A donor with three different masses

The masses along x, y and z are 1, 2.5 and 10. In effective atomic units H = ½p_x² + 0.2p_y² + 0.05p_z² − 1/r. Enclose E, the second level with odd parity under x → −x, even parity under y → −y and odd parity under z → −z, in the 3D continuum.

Bounds are rounded outwards (lower ones down, upper ones up). Gaps and percentages come from the printed numbers.

Lowering every inverse mass to 0.1 leaves a Coulomb level with n = 4, so E ≥ −1/(2·0.1·4²) ≥ −0.31250.

To prove E ≥ ε, show that H − ε has at most one negative eigenvalue. For a share t of the kinetic energy, write H − ε = [t(p² + λ²)/2 − 1/r] + W. The bracket is diagonal in the Sturmians, which are Coulomb functions with the common exponent λ and ⟨1/r⟩ = 1. Its entries are tλn − 1, with n = radial nodes + ℓ + 1, so only the first few are negative. W is a sum of squares ‖Xψ‖². Projecting each Xψ on a few Sturmians can only lower it, and leaves a finite matrix (Bazley–Fox).

Take t = 0.1, λ = 1.55 and ε = −0.12013, so that W = 0.45p_x² + 0.15p_y² + 0.000005. Drop the last term, which is positive. Let c₁ to c₈ be ψ's coefficients on (nℓ, abs(m)) = (3d, 1), (4d, 1), (5d, 1), (5g, 3), (5g, 1), (6d, 1), (6g, 3), (6g, 1). The bracket is nonnegative on all others, and on these it gives
  −0.535c₁² − 0.38c₂² − 0.225c₃² − 0.225c₄² − 0.225c₅² − 0.07c₆² − 0.07c₇² − 0.07c₈².
Projected on n ≤ 5, the term in p_x² adds
  0.8835(c₁ + (17√6/114)c₂ − 0.1149c₃ − (25√2/76)c₄ + 0.5275c₅ − (2√14/133)c₆ − (5√5/76)c₇ + 0.1668c₈)²
  + 0.9361(c₂ + (9√14/119)c₃ + (√3/102)c₄ − (√21/238)c₅ − (4√21/119)c₆ − (5√30/68)c₇ + 0.4567c₈)²
  + 0.6330(c₃ + (√42/108)c₄ − (√6/36)c₅ + (√6/4)c₆ + (√105/54)c₇ − (√15/18)c₈)²
  + 0.3875(c₄ + (√10/10)c₇)²
  + 0.3875(c₅ + (√10/10)c₈)²
  + 0.3488(c₆)²
  + 0.3488(c₇)²
  + 0.3488(c₈)².
The term in p_y² adds
  0.09688(c₁ + (2√6/15)c₂ − (√21/21)c₃ + √2 c₄ + (√14/7)c₅ − (√14/35)c₆ + (√5/5)c₇ + (√35/35)c₈)²
  + 0.09300(c₂ − (√21/14)c₆ + (√30/4)c₇ + (√210/28)c₈)².
The sum has the diagonal 0.445, 0.777, 0.499, 0.550, 0.439, 0.552, 0.705, 0.594. Eliminating c₈ down to c₁ gives the pivots 0.594, 0.669, 0.497, 0.365, 0.417, 0.229, −0.057, 0.395. With only one negative pivot, E ≥ −0.12013.

Now every square is projected on n ≤ N + 1 and ℓ ≤ max ℓ + 1. The upper bound is Rayleigh–Ritz's on n ≤ N, with its own λ, and both are checked in interval arithmetic.
N | max ℓ | functions | λ | t | lower | upper | gap/binding | seconds, given λ
4 | 3 | 2 | 1.5 | 0.099 | −0.118 | −0.058 | 0.69 | 0.05
5 | 4 | 5 | 1.5 | 0.096 | −0.109 | −0.064 | 0.52 | 0.05
7 | 6 | 14 | 1.2 | 0.099 | −0.097 | −0.0783 | 0.22 | 0.05
9 | 8 | 30 | 1.2 | 0.099 | −0.0895 | −0.0836 | 0.068 | 0.06
12 | 11 | 70 | 1.2 | 0.099 | −0.08699 | −0.08589 | 0.013 | 0.08
16 | 12 | 154 | 1.5 | 0.076 | −0.08662 | −0.08634 | 0.0032 | 0.1
22 | 14 | 336 | 1.5 | 0.076 | −0.086521 | −0.086454 | 7.7e-4 | 0.3
30 | 17 | 672 | 1.2 | 0.099 | −0.086499 | −0.086483 | 1.9e-4 | 2
The binding energy obeys 0.086483 ≤ −E ≤ 0.086499, and relative gaps use its lower end. The earlier lower bounds fall short of the best upper one by 261% (heaviest mass) and 39% (the worked projection).

At N = 16 and ε = −0.08662, W = 0.462p_x² + 0.162p_y² + 0.012p_z² + 0.00112. Without the term in p_x², the bound is −0.28; without p_y², the bound is −0.105; without p_z², the bound is −0.0950.

Keeping only the lowest angular momenta, at N = 16 and the same λ, with t searched afresh:
max ℓ | its weight in ψ at N = 30 (uncertified) | lower | upper
2 | 0.6903 | −0.109 | −0.059
4 | 0.2022 | −0.099 | −0.074
6 | 0.0737 | −0.0919 | −0.0817
8 | 0.0245 | −0.0882 | −0.0848
10 | 0.0070 | −0.08694 | −0.08597

The best Ritz function's moments (uncertified) are ⟨1/r⟩ ≈ 0.173, ⟨x²⟩ ≈ 35.9, ⟨y²⟩ ≈ 7.26, ⟨z²⟩ ≈ 17.4, ⟨p_x²⟩ ≈ 0.0927, ⟨p_y²⟩ ≈ 0.0556 and ⟨p_z²⟩ ≈ 0.580.

Other levels, bounded the same way:
sector | level | lower | upper | level − E ≥ | ≤
even in x, even in y, even in z | 1 | −1.29417 | −1.29391 | −1.20769 | −1.20741
even in x, even in y, odd in z | 1 | −0.505941 | −0.505910 | −0.419458 | −0.419411
even in x, odd in y, even in z | 1 | −0.312955 | −0.312937 | −0.226472 | −0.226438
odd in x, even in y, odd in z | 1 | −0.136797 | −0.136785 | −0.050314 | −0.050286

Varying the mass along z:
mass along z | binding at least | at most
3 | 0.055646 | 0.055647
7 | 0.076440 | 0.076450
10 | 0.086483 | 0.086499
14 | 0.09635 | 0.09664